Bounds on the width of the lowest band of a planar rotor in the potential 6 cos φ + 2 cos 2φ + 12 cos 4φ

A planar rotor has H = (n − g)² + V in units of its rotational constant, with V = 6 cos φ + 2 cos 2φ + 12 cos 4φ and n = −i d/dφ on functions of period 2π. A flux of g quanta threads its ring. Bound the width of the lowest band, Δ, which is the ground energy at g = ½ minus that at g = 0.

Bounds, including derived ones, are rounded outwards (lower ones down, upper ones up). The relative width of Δ's interval comes from the printed numbers.

Gauging g away makes ψ periodic at g = 0 and antiperiodic at g = ½. Let E₀ be the lowest periodic level, and E₊ and E₋ the lowest even and odd antiperiodic ones, so that Δ = min(E₊, E₋) − E₀. In z = cos φ, V = 96z⁴ − 92z² + 6z + 10. Each of these states has the sign of a known function G, so μₜ = ∫zᵗ Gψ dφ are moments of a positive measure (Handy and Bessis). Write (H − E)Gh = GR, with primes for d/dz. Then ∫GRψ = 0 for h = zᵗ is their recursion, and their Hankel minors are nonnegative.
For E₀, with G = 1 and μ₀ = 1:
  R = (z² − 1)h″ + zh′ + (96z⁴ − 92z² + 6z + 10 − E)h
  96μₜ₊₄ − 92μₜ₊₂ + 6μₜ₊₁ + [(t² + 10) − E]μₜ − t(t − 1)μₜ₋₂ = 0
  μ₄ = (−10 + E − 6μ₁ + 92μ₂)/96
  μ₅ = (−11μ₁ + Eμ₁ − 6μ₂ + 92μ₃)/96
  μ₆ = (−182 + 23E − 138μ₁ + 1780μ₂ + 24Eμ₂ − 144μ₃)/2304
  μ₂μ₄ − μ₃² = (−10μ₂ + Eμ₂ − 6μ₁μ₂ + 92μ₂² − 96μ₃²)/96 ≥ 0
For E₊, with G = cos(φ/2) and μ₀ = 1:
  R = (z² − 1)h″ + (2z − 1)h′ + (96z⁴ − 92z² + 6z + 10.25 − E)h
  96μₜ₊₄ − 92μₜ₊₂ + 6μₜ₊₁ + [0.25(4t² + 4t + 41) − E]μₜ − tμₜ₋₁ − t(t − 1)μₜ₋₂ = 0
  μ₄ = (−41 + 4E − 24μ₁ + 368μ₂)/384
  μ₅ = (4 − 49μ₁ + 4Eμ₁ − 24μ₂ + 368μ₃)/384
  μ₆ = (−751 + 92E − 360μ₁ + 6904μ₂ + 96Eμ₂ − 576μ₃)/9216
  μ₂μ₄ − μ₃² = (−41μ₂ + 4Eμ₂ − 24μ₁μ₂ + 368μ₂² − 384μ₃²)/384 ≥ 0
For E₋, with G = sin(φ/2) and μ₀ = 1:
  R = (z² − 1)h″ + (2z + 1)h′ + (96z⁴ − 92z² + 6z + 10.25 − E)h
  96μₜ₊₄ − 92μₜ₊₂ + 6μₜ₊₁ + [0.25(4t² + 4t + 41) − E]μₜ + tμₜ₋₁ − t(t − 1)μₜ₋₂ = 0
  μ₄ = (−41 + 4E − 24μ₁ + 368μ₂)/384
  μ₅ = (−4 − 49μ₁ + 4Eμ₁ − 24μ₂ + 368μ₃)/384
  μ₆ = (−751 + 92E − 744μ₁ + 6904μ₂ + 96Eμ₂ − 576μ₃)/9216
  μ₂μ₄ − μ₃² = (−41μ₂ + 4Eμ₂ − 24μ₁μ₂ + 368μ₂² − 384μ₃²)/384 ≥ 0

An h with R > 0 contradicts this, and so excludes E. For G = 1 and E = −7,
  h = −z⁸ + 1.7z⁶ − 0.7z⁵ − 0.7z⁴ + 0.6z³ + 0.06z² + 0.23z + 0.01
  h′ = −8z⁷ + 10.2z⁵ − 3.5z⁴ − 2.8z³ + 1.8z² + 0.12z + 0.23
  h″ = −56z⁶ + 51z⁴ − 14z³ − 8.4z² + 3.6z + 0.12
  R = −96z¹² + 255.2z¹⁰ − 73.2z⁹ − 304.6z⁸ + 132.2z⁷ + 212.06z⁶ − 66.72z⁵ − 75.06z⁴ + 8.8z³ + 10.12z² + 0.6z + 0.05
R is positive for −1 < z < 1, with minimum 0.0028 at z ≈ −0.870. Here h changes sign at z ≈ −0.0437. Kept only where h < 0, so that hR < 0, the test function is a trial state of energy below E, so E₀ < −7.
For G = sin(φ/2) and E = −8,
  h = z⁸ − 1.7z⁶ + 0.4z⁵ + 0.5z⁴ − 0.2z³ + 0.32z² − 0.1z + 0.0477
  h′ = 8z⁷ − 10.2z⁵ + 2z⁴ + 2z³ − 0.6z² + 0.64z − 0.1
  h″ = 56z⁶ − 51z⁴ + 8z³ + 6z² − 1.2z + 0.64
  R = 96z¹² − 255.2z¹⁰ + 44.4z⁹ + 294.65z⁸ − 58.2z⁷ − 171.305z⁶ + 20.9z⁵ + 46.0642z⁴ − 0.93z³ − 3.8284z² + 0.1012z + 0.130525
R is positive for −1 < z < 1, with minimum 0.0033 at z ≈ −0.693. As h > 0 too, the local energy E + R/h exceeds E, and E₋ > −8 (Barta).
The table has the best bounds found as more moments are used, each with an exactly checked h. Diagonalization guides the search for E.

moments up to | E₀ | E₊ | E₋ | Δ | seconds
z⁴ | [−16.3, 20.1] | [−16.1, 20.4] | [−16.1, 20.3] | ≤ 36.6 | 0.1
z⁶ | [−15.9, 8.9] | [−12.0, 10.9] | [−15.5, 8.9] | ≤ 24.8 | 0.1
z⁸ | [−10.4, 4.4] | [−10.2, 5.1] | [−10.3, −0.06] | ≤ 10.4 | 0.2
z¹⁰ | [−10.0, −4.1] | [−8.7, −6.1] | [−9.5, −5.3] | ≤ 3.9 | 0.2
z¹² | [−8.00, −7.23] | [−7.9, −6.5] | [−7.96, −7.34] | ≤ 0.66 | 0.2
z¹⁶ | [−7.685, −7.649] | [−7.290, −7.218] | [−7.681, −7.654] | ≤ 0.031 | 0.3
z²⁰ | [−7.66795, −7.66696] | [−7.2579, −7.2558] | [−7.66775, −7.66712] | ≤ 0.00083 | 0.4
z²⁴ | [−7.667465, −7.667447] | [−7.256794, −7.256756] | [−7.6674465, −7.6674367] | [0.0000005, 0.0000283] | 0.6
z²⁸ | [−7.66745630, −7.66745607] | [−7.25677631, −7.25677586] | [−7.66744160, −7.66744149] | [0.00001447, 0.00001481] | 0.9
z³² | [−7.6674561858, −7.6674561837] | [−7.2567760747, −7.2567760707] | [−7.6674415454, −7.6674415445] | [0.0000146383, 0.0000146413] | 1

The last interval for Δ has a width of 2.0×10⁻⁴ times its midpoint. At g = ½ the ground state is odd about φ = 0 in this gauge, and the first excitation energy lies in [0.4106654698, 0.4106654747].

The same method gives Δ as the moment of inertia is scaled, with V and the unit of energy kept. The factors 2 and 3 were not tried, as diagonalization gives too small a Δ there.

factor | Δ
0.5 | [0.00229214, 0.00229289]
1 | [0.0000146383, 0.0000146413]